Raising a lower bound with T1 and T2 operators, a few at a time: 6 electrons in 5 orbitals of the cation O[C+]=S

The cation CHOS⁺ (SMILES O[C+]=S). It lies in the xy plane. Bond lengths in Å: O–C 1.22; C–S 1.51. We keep 6 electrons in 5 atom-centred combinations of RHF/6-31G orbitals, and freeze the other 24. They are 1 = pz(O), 2 = p(C), 3 = px(S), 4 = pz(C), 5 = pz(S).

Let a_p and b_p remove an up and a down electron from orbital p, and E_pq = a_p†a_q + b_p†b_q. Then H = Σ h_pq E_pq + ½ Σ (pq|rs) (E_pq E_rs − δ_qr E_ps) is defined by these rounded integrals, with h_pq = h_qp and (pq|rs) = (qp|rs) = (rs|pq). Any others are set to zero. That can drop small repulsion integrals. With that and the rounding, this H is only a model of the active space. Energies are in millihartree.
h11 = −2552, h22 = −2488, h33 = −2251, h44 = −2529, h55 = −2235, h14 = −137, h15 = 13, h23 = −120, h45 = −122
(11|11) = 829, (11|22) = 385, (11|33) = 199, (11|44) = 367, (11|55) = 184, (22|22) = 627, (22|33) = 297, (22|44) = 576, (22|55) = 287, (33|33) = 491, (33|44) = 293, (33|55) = 441, (44|44) = 662, (44|55) = 299, (55|55) = 504
(12|12) = 3, (14|14) = 4, (23|23) = 5, (24|24) = 33, (35|35) = 28, (45|45) = 4
(11|14) = −11, (11|15) = 9, (11|23) = −26, (11|45) = −8, (22|14) = −4, (22|23) = −5, (22|45) = −6, (33|14) = −4, (33|15) = 3, (33|23) = 6, (44|14) = −2, (44|23) = −4, (44|45) = −7, (55|14) = −4, (55|15) = 3, (55|23) = 6
(12|13) = −2, (23|45) = 3, (24|35) = 3

E₀ is the lowest energy of this finite-basis H for 6 electrons with total spin 0. ⟨H⟩ is linear in the moments γ_pq = ⟨E_pq⟩ and Γ(pq|rs) = ⟨E_pq E_rs⟩ − δ_qr γ_ps, the spin-free one- and two-electron reduced density matrices (RDMs). As H is real, we can take the state to be real, with γ_pq = γ_qp and Γ(pq|rs) = Γ(rs|pq) = Γ(qp|sr). Minimizing ⟨H⟩ over all values of the moments that meet a chosen set of necessary conditions is a semidefinite program, and gives a lower bound (the variational 2-RDM method, or bootstrap).

Our operators are the excitations E_pq, the triplet excitations M_pq = √6 b_p†a_q, the singlet pairs S_pq = b_q a_p + b_p a_q, the triplet pairs T_pq = √6 a_q a_p, the hole pairs S† and T†, and c_p = √2 a_p and c†. The square roots only clear fractions. Averaging a state over all directions of its spin leaves γ and Γ unchanged, so we always do so, for trial states too. Then γ and Γ determine the averages of our operators' products, through ⟨a_p†a_q⟩ = γ_pq/2, ⟨a_p†b_r†b_s a_q⟩ = [2Γ(pq|rs) + Γ(ps|rq)]/6 and ⟨a_p†a_r†a_s a_q⟩ = [Γ(pq|rs) − Γ(ps|rq)]/6, and the same with a and b exchanged.

The N-representability conditions that we impose are:
- Sum rules, two for the number of electrons and one for the total spin: Σ γ_pp = 6, Σ_r Γ(pq|rr) = 5γ_pq and Σ_r Γ(pr|rq) = −γ_pq.
- The square O†O has ⟨O†O⟩ ≥ 0 for every real combination O of the operators in a chosen basis, so that their moment matrix ⟨A†B⟩ is positive semidefinite. It has a block for each type of operator, and the constant 1 counts as type E. Complete blocks give the P (S, T), Q (S†, T†) and G (E, M) conditions.

For a cubic operator O, the three-body terms cancel in the anticommutator {O†, O} = O†O + OO†, which we take as its square. So ⟨{O†, O}⟩ ≥ 0 is one more condition on the same moments (Erdahl). Cubic operators in the basis get blocks of their own, with entries ⟨{A†, B}⟩. The blocks Ec and Ma hold the products E_pq c_r (spin 1/2) and M_pq a_r (spin 3/2), and if complete they give the T2 condition. Sc and Ta hold S_pq c_r (spin 1/2) and T_pq a_r (spin 3/2), and give T1. Not all are independent, as S_pq c_r + S_qr c_p + S_rp c_q = 0. As in the T2′ condition, block Ec can also take linear operators L′ and L″, through ⟨(O + L′)†(O + L′) + (O + L″)(O + L″)†⟩ ≥ 0. We still write this as ⟨{O†, O}⟩, counting L′ and L″ among O's terms and marking them, as in c1′ and c1″.

This H is small enough to diagonalize, so we do that first. To make a trial state, we take the main kets of the exact lowest state, and optimize and round their amplitudes. This trial state, which we don't normalize, gives an upper bound. In its kets, pq creates the singlet pair a_p†b_q† + a_q†b_p†, and pp creates a_p†b_p†.
ψ = 200|11 23 55⟩ + 188|11 33 45⟩ + 161|11 23 45⟩ + 144|11 33 55⟩ + 134|11 22 55⟩ + 113|11 33 44⟩ + 107|14 23 55⟩ − 92|15 33 44⟩ + 78|14 33 55⟩ − 72|15 23 44⟩ + 67|11 22 45⟩ + 64|14 22 55⟩ + 60|11 23 44⟩ − 27|15 22 44⟩ + 26|23 44 55⟩ + 20|33 44 55⟩ + 19|11 22 44⟩ + 15|22 44 55⟩ + 14|11 24 35⟩ − 10|11 44 55⟩ − 9|11 22 33⟩ − 4|12 35 44⟩ + 4|13 24 55⟩ − 3|14 22 33⟩
Its energy is U ≈ −9955.046, and its correlation energy, counted from the determinant of its most occupied natural orbitals, is 63. The orbitals hold 1.75, 0.77, 1.23, 0.86 and 1.39 electrons. By the gap we mean U minus the lower bound, and by a gain or loss a rise or fall of the lower bound. We also use E₀ to judge our progress and decide when to stop.

We start with every linear and quadratic operator in the basis. The bound is then −9958.38.

At each step we look for single operators or small groups that would rule out the current minimizer, and shortlist them, mainly by cheap estimates that use ψ. We try each candidate by solving again, and keep the one that raises the bound most per operator. Those that we show or work through are picked afterwards: the winner, and a sample that favours large gains and violations. Choices are made before rounding, and ties or very near ties are broken arbitrarily. Gains, losses and computed bounds follow from the rounded gaps, so a very small gain or loss shows as zero. Moments, matrix entries, weights and other diagnostics are each rounded from unrounded values, so they can disagree in the last digits, or show as zero when small. Numbers are computed in floating point unless they are called proved. Proved bounds are rounded outwards, and the windows between them come from the printed numbers, as do percentages. By the minimizer we mean the optimal moments, taken near their analytic centre if they aren't unique.

The dual solution is a certificate: it writes ⟨H⟩ as the bound plus nonnegative terms, such as weighted squares. A term's slack is its value in ψ, so the slacks add up to the gap and show where the bound, or ψ, falls short. In a tight certificate, an operator's square can therefore have a large weight only if the operator nearly annihilates ψ. A certificate's split into squares isn't unique, so squares that we quote in different places can come from different splits.

Step 1. The gap is 3.33. We try 26 candidates, and show 6.
Slack in each block or other part of the certificate, leaving out any that rounds to zero: E 2.33, M 0.26, S 0.09, S† 0.25, T† 0.40.
Terms with most slack, taking at most one from each block: the square of E55 + 0.99 E33 − 0.43 E32 − 1.74 + … with weight 127 has 1.5.
The off-diagonal moments that lower the minimizer's energy most, relative to ψ, are γ14 = 0.5301 (0.5279 in ψ; coefficient −274 in ⟨H⟩, counting every term with this moment), Γ(24|42) = −0.333 (−0.320 in ψ; coefficient 33 in ⟨H⟩), Γ(24|24) = −0.023 (−0.011 in ψ; coefficient 33 in ⟨H⟩) and Γ(23|55) = 1.262 (1.279 in ψ; coefficient 12 in ⟨H⟩).
Gains from some candidates: M11a5 and M14a5 → 0.10; M14a5 and M41a5 → 0.10; M14a5 and M44a5 → 0.11; M14a5 and M51a5 → 0.07; M42a3 and M52a3 → 0.01; S44c5, S45c1 and S55c1 → 0.07.
A larger group can help where its members can't. So when progress is slow, we may also add many of a block's operators at once, and repeatedly drop those that the certificate needs least. Of the groups along the way that are small enough for one step (never over 14) and keep over 15% of the gain that the pruning starts with, we take the one that gains most per operator. Blocks that are hardly violated or lack fewer than four operators are left out. A dash means that the operators added gain too little to be worth pruning, or that pruning left no such group. In block Ec the pruning starts from only 64 of the missing operators.
block | lowest eigenvalue if complete | missing operators | gain from all | group left by pruning | its gain | per operator
Ec | −0.039 | 135 | 2.97 | E11c1, E11c4, E11c5, E14c4, E22c1, E32c1, E32c4, E44c1, E54c1, E55c1, E55c4, c1′, c4′ | 0.47 | 0.036
Ma | −0.026 | 50 | 1.59 | M11a2, M11a3, M12a5, M13a4, M41a3, M42a4, M42a5, M43a5, M51a2, M51a3, M52a4, M53a4 | 0.88 | 0.073
Sc | −0.037 | 50 | 1.39 | S11c4, S11c5, S22c5, S24c3, S25c3, S33c5, S34c2, S44c1, S44c5, S55c1, S55c4 | 0.37 | 0.034
We keep M11a2, M11a3, M12a5, M13a4, M41a3, M42a4, M42a5, M43a5, M51a2, M51a3, M52a4 and M53a4.

Step 2. The gap is 2.447. We try 22 candidates.
Terms with most slack: the square of E33 + 0.85 E55 − 0.49 E32 − 1.51 + … with weight 133 has 1.4.
As a check, we then solve for each operator not yet in block Ma, with these gains: M11a4 → 0.000; M11a5 → 0.000; M12a3 → 0.000; M12a4 → 0.017; M13a5 → 0.136; M14a5 → 0.000; M21a2 → 0.000; M21a3 → 0.000; M21a4 → 0.020; M21a5 → 0.021; M22a3 → 0.027; M22a4 → 0.000; M22a5 → 0.000; M23a4 → 0.000; M23a5 → 0.000; M24a5 → 0.011; M31a2 → 0.000; M31a3 → 0.000; M31a4 → 0.020; M31a5 → 0.019; M32a3 → 0.045; M32a4 → 0.000; M32a5 → 0.000; M33a4 → 0.000; M33a5 → 0.000; M34a5 → 0.009; M41a2 → 0.064; M41a4 → 0.000; M41a5 → 0.000; M42a3 → 0.000; M43a4 → 0.016; M44a5 → 0.000; M51a4 → 0.000; M51a5 → 0.000; M52a3 → 0.000; M52a5 → 0.045; M53a5 → 0.014; M54a5 → 0.000.
The best of these is also the best of our candidates. We keep M13a5, which takes two electrons from px(S) and pz(S) and puts one into pz(O). The new certificate has M13a5 in the square of M13a4 − 0.85 M11a3 + 0.75 M13a5 + 0.59 M12a5 + …, with weight 10, and its cross terms with M13a5 supply −18 of the coefficient −52 of Γ(11|23) in ⟨H⟩.

Step 3. The gap is 2.311. We try 29 candidates, and show 5.
Slack by part: E 1.66, M 0.12, S 0.06, S† 0.23, T† 0.06, Ma 0.18.
Gains from some candidates: M12a4 → 0.008; M12a4, M32a3 and M41a2 → 0.122; M22a3 → 0.024; M41a2 → 0.023; S22c3 and S33c2 → 0.001.
We again add many operators at once and prune them. In block Ec the pruning starts from only 64 of the missing operators.
block | lowest eigenvalue if complete | missing operators | gain from all | group left by pruning | its gain | per operator
Ec | −0.015 | 135 | 1.951 | – | – | –
Ma | −0.011 | 37 | 0.576 | M12a4, M22a3, M41a2 | 0.136 | 0.045
Sc | −0.016 | 50 | 0.465 | S11c4, S11c5, S13c2, S22c4, S22c5, S24c3, S25c3, S33c5, S34c2, S35c2, S44c1, S44c5, S55c1, S55c4 | 0.149 | 0.011
We keep M12a4, M22a3 and M41a2.

In tables, O combines the new operators, and perhaps some already in the basis, so that its square has a negative average at the minimizer.

Step 4. The gap is 2.175. We try 36 candidates, and show 10.
The minimizer has Γ(23|32) = 0.595 (0.588 in ψ; coefficient 5 in ⟨H⟩) and Γ(22|23) = 0.311 (0.316 in ψ; coefficient −10 in ⟨H⟩). For A = M32a3, B = M22a3, C = M42a4 and D = M11a2,
⟨{A†, A}⟩ = 3γ33 − Γ(22|33) − 2Γ(23|32) − 3Γ(33|33) = 0.00694
⟨{A†, B}⟩ = 3γ23 − 3Γ(22|23) − 3Γ(23|33) = 0.00290, ⟨{B†, B}⟩ = 3γ22 − 3Γ(22|22) − Γ(22|33) − 2Γ(23|32) = 0.0085
⟨{A†, C}⟩ = −Γ(33|44) − 2Γ(34|43) = −0.0896, ⟨{B†, C}⟩ = −Γ(23|44) − 2Γ(24|43) = 0.0269, ⟨{C†, C}⟩ = 3γ44 − Γ(22|44) − 2Γ(24|42) − 3Γ(44|44) = 1.81
⟨{A†, D}⟩ = Γ(11|33) + 2Γ(13|31) = −0.0016, ⟨{B†, D}⟩ = Γ(11|23) + 2Γ(12|31) = −0.004, ⟨{C†, D}⟩ = Γ(11|44) + 2Γ(14|41) = 0.46, ⟨{D†, D}⟩ = 3γ11 − 3Γ(11|11) − Γ(11|22) − 2Γ(12|21) = 0.74
So O = A − 0.5B + 0.07C − 0.04D has ⟨{O†, O}⟩ = −0.00082, against 0.0032 in ψ.
Adding M32a3 gains 0.057.
Other candidates:
add | O | ⟨{O†, O}⟩ | in ψ | gain
M31a4 | M11a2 + 0.47 M41a2 − 0.46 M12a4 − 0.215 M42a4 + 0.057 M11a3 + 0.046 M31a4 | −0.00034 | 0.0017 | 0.060
M32a5, M52a3 | M52a3 − 0.04 M32a5 | −0.0023 | 0.0020 | 0.012
M52a3 | M52a3 | −0.00053 | 0.0031 | 0.001
M52a5 | M22a3 + M52a5 + 0.87 M42a4 − 0.86 M11a2 + 0.1 M43a5 + 0.07 M12a5 | −0.0048 | 0.0021 | 0.057
S14c2, S22c3, S55c2 | S22c3 + 0.06 S14c2 + 0.03 S55c2 | −0.0039 | 0.0035 | 0.023
S22c3, S24c5 | S22c3 − 0.07 S24c5 | −0.0025 | 0.0029 | 0.010
S22c3, S33c2 | S22c3 − 0.8 S33c2 | −0.0050 | 0.0062 | 0.009
S22c3, S45c2 | S22c3 + 0.04 S45c2 | −0.0034 | 0.0020 | 0.021
S22c3, S45c2, S55c2 | S22c3 + 0.04 S45c2 + 0.01 S55c2 | −0.0038 | 0.0018 | 0.033
We keep M31a4, which takes two electrons from pz(O) and pz(C) and puts one into px(S).

Step 5. The gap is 2.115. We try 22 candidates, and show 5.
The minimizer has γ22 = 0.7730 (0.7696 in ψ) and Γ(22|22) = 0.173 (0.178 in ψ). For A = S22c3 and B = S25c4,
⟨{A†, A}⟩ = 8 − 8γ22 − 4γ33 + 4Γ(22|22) + 4Γ(22|33) = −0.0008
⟨{A†, B}⟩ = 2Γ(25|34) = 0.037, ⟨{B†, B}⟩ = 4 − 2γ22 − 2γ44 − 2γ55 + Γ(22|44) + 2Γ(22|55) + 2Γ(25|52) + Γ(44|55) = 0.72
So O = A − 0.05B has ⟨{O†, O}⟩ = −0.0027, against 0.0022 in ψ.
Adding S22c3 and S25c4 gains 0.029, and separately they gain 0.004 and 0.000.
Other candidates:
add | O | ⟨{O†, O}⟩ | in ψ | gain
M32a3 | M32a3 − 0.8 M22a3 − 0.1 M11a2 + 0.1 M42a4 − 0.1 M43a5 − 0.06 M12a5 | −0.0033 | 0.0014 | 0.071
M52a3 | M52a3 | −0.00084 | 0.0031 | 0.004
M52a5 | M22a3 + M52a5 + 0.87 M42a4 − 0.86 M11a2 + 0.1 M43a5 + 0.07 M12a5 | −0.0036 | 0.0021 | 0.071
S22c3, S45c2 | S22c3 + 0.04 S45c2 | −0.0033 | 0.0020 | 0.040
We keep M32a3, which takes two electrons from p(C) and px(S) and puts one into px(S).

Step 6. The gap is 2.044. We try 32 candidates, and show 6.
Gains from some candidates: M21a4 → 0.013; M21a5 and M31a5 → 0.026; M31a5 and M34a5 → 0.047; M34a5 → 0.029; S22c3 and S44c3 → 0.022; S33c2 and S45c3 → 0.029.
We again add many operators at once and prune them. In block Ec the pruning starts from only 64 of the missing operators.
block | lowest eigenvalue if complete | missing operators | gain from all | group left by pruning | its gain | per operator
Ec | −0.013 | 135 | 1.685 | E11c2, E11c3, E23c3, E32c2, E33c2, E33c3, E42c5, E44c2, E44c3, E53c4, E54c3, E55c2, E55c3, c2′ | 0.129 | 0.0092
Ma | −0.0080 | 32 | 0.309 | M21a4, M21a5, M31a5 | 0.096 | 0.032
Sc | −0.015 | 50 | 0.287 | S11c4, S11c5, S13c2, S22c4, S22c5, S24c3, S33c1, S33c4, S33c5, S34c2, S44c1, S44c5, S55c1, S55c4 | 0.089 | 0.0064
We keep M21a4, M21a5 and M31a5.

Step 7. The gap is 1.948. We try 29 candidates, and show 6.
Gains from some candidates: M22a5, M32a4 and M52a3 → 0.035; M24a5 and M34a5 → 0.095; M33a4 and M52a3 → 0.030; M33a5 and M42a3 → 0.019; M34a5 → 0.036; S22c3 and S45c2 → 0.028.
We again add many operators at once and prune them. In block Ec the pruning starts from only 64 of the missing operators.
block | lowest eigenvalue if complete | missing operators | gain from all | group left by pruning | its gain | per operator
Ec | −0.011 | 135 | 1.589 | – | – | –
Ma | −0.0082 | 29 | 0.213 | M12a3, M23a4, M23a5, M32a4, M33a4, M33a5, M42a3, M52a3 | 0.103 | 0.013
Sc | −0.011 | 50 | 0.208 | S11c5, S13c2, S14c5, S22c4, S22c5, S33c1, S33c4, S33c5, S34c2, S44c5, S55c1, S55c4 | 0.141 | 0.012
We keep M24a5 and M34a5.

At step 4 we also tried adding many operators at once and pruning them, but got no better small group. With 23 operators added, the bound is −9956.899 and the gap is 1.853. We stop here, after trying two more steps and undoing them, because they gain little per operator. The first one's best candidate, M43a4, would gain only 0.024. Adding many operators at once and pruning them gives no better small group.

Gains from completing one block: Ec → 1.494; Ma → 0.118; Sc → 0.117; Ta → 0.000.
Completing every cubic block would leave a gap of 0.358.

Call an orbital full if it holds over 1.5 electrons in ψ, empty if under 0.5, and otherwise half-full. This is what the bound loses when a whole class of operators is taken out of the basis, leaving aside the constant and any linear operators:
block | takes electrons from | puts them into | operators | loss
Ma | full, half-full | full | 2 | 0.142
Ma | half-full, half-full | full | 4 | 0.496
Ma | full, half-full | half-full | 8 | 0.751
Ma | half-full, half-full | half-full | 9 | 1.19

A cheaper search takes the candidate with the highest score per operator at each step, without trying the others. Let −v be the lowest eigenvalue that the candidate's block would have at the minimizer, and s the average in ψ of that eigenvector's square. To offset the factors √6, we divide the violations in blocks Ma and Ta by 1.5 before comparing them. From the same start, each score picks up to 13 operators, and stops sooner if it finds no candidate that fits. These are its picks, and the gap after each:
By the violation v: M14a5 and M44a5 → 3.22; S22c3 and S44c3 → 3.20; S55c2 and S55c3 → 3.17; S44c2 → 3.16; S33c2 and S45c2 → 3.09; S14c3 → 2.976; S11c2, S15c3 and S45c3 → 2.782.
By the relative violation v/(v + s): M14a5 and M44a5 → 3.22; M32a5 and M52a3 → 3.15; M23a4 → 3.13; M23a5 → 3.10; M41a5 → 3.09; M32a4 → 3.07; M42a3 → 2.949; M12a3 → 2.871; M33a5 → 2.837; M21a3 → 2.530; M21a2 → 2.421.
By their product v²/(v + s): M14a5 and M44a5 → 3.22; M23a5, M32a5, M33a5 and M52a3 → 3.10; M21a3, M31a2, M31a3 and M32a4 → 2.636; M23a4 and M42a3 → 2.457; M41a5 → 2.410.
The search above, which also added many operators at once and pruned them, left 2.311 after 13 operators.

The sum-of-squares certificate for the conditions that we chose, rounded to rational numbers and verified in exact arithmetic, proves E₀ ≥ −9956.900. These are some of its main squares:
weight | operator | slack
141 | E33 + 0.79 E55 − 0.49 E32 − 1.52 + … | 1.36
50 | M32a3 − 0.44 M13a4 + 0.43 M11a3 + 0.32 M41a3 + … | 0.02
33 | M22a3 + 0.8 M11a2 + 0.62 M13a4 + 0.51 M41a2 + … | 0.04
21 | M31a4 − 0.54 M12a5 + 0.53 M21a4 − 0.38 M31a5 + … | 0.09
14 | M12a5 + 0.93 M42a4 − 0.76 M51a2 − 0.68 M11a3 + … | 0.04
8.2 | M41a2 + 0.75 M53a4 − 0.74 M12a4 + 0.58 M34a5 + … | 0.03
To see why M11a3 and M41a3 go together, note that M11a3|14 23 55⟩ = −M41a3|11 23 55⟩. These kets have amplitudes 107 and 200 in ψ, so they cancel in M11a3 + 0.54 M41a3. Its square averages to 0.39 in ψ, against 0.74 for M11a3 alone.
Note that (M11a2)†|14 33 55⟩ = −(M13a4)†|11 23 55⟩. These kets have amplitudes 78 and 200 in ψ, so they cancel in the adjoint of M11a2 + 0.39 M13a4. Its square averages to 0.37 in ψ, against 0.73 for M11a2 alone.
Note that M31a4|11 23 45⟩ = −M21a4|11 33 45⟩ and M31a4|11 24 35⟩ = M21a4|11 33 45⟩. In ψ, |11 23 45⟩, |11 24 35⟩ and |11 33 45⟩ have amplitudes 161, 14 and 188, so they cancel in M31a4 + 0.78 M21a4. Its square averages to 0.086 in ψ, against 0.51 for M31a4 alone.

With the trial state, we have proved −9956.900 ≤ E₀ ≤ −9955.046, a window of 1.854, or 2.9% of ψ's correlation energy. Our earlier diagonalization gave E₀ ≈ −9955.110, so the lower bound is off by 1.790 and the upper by 0.064.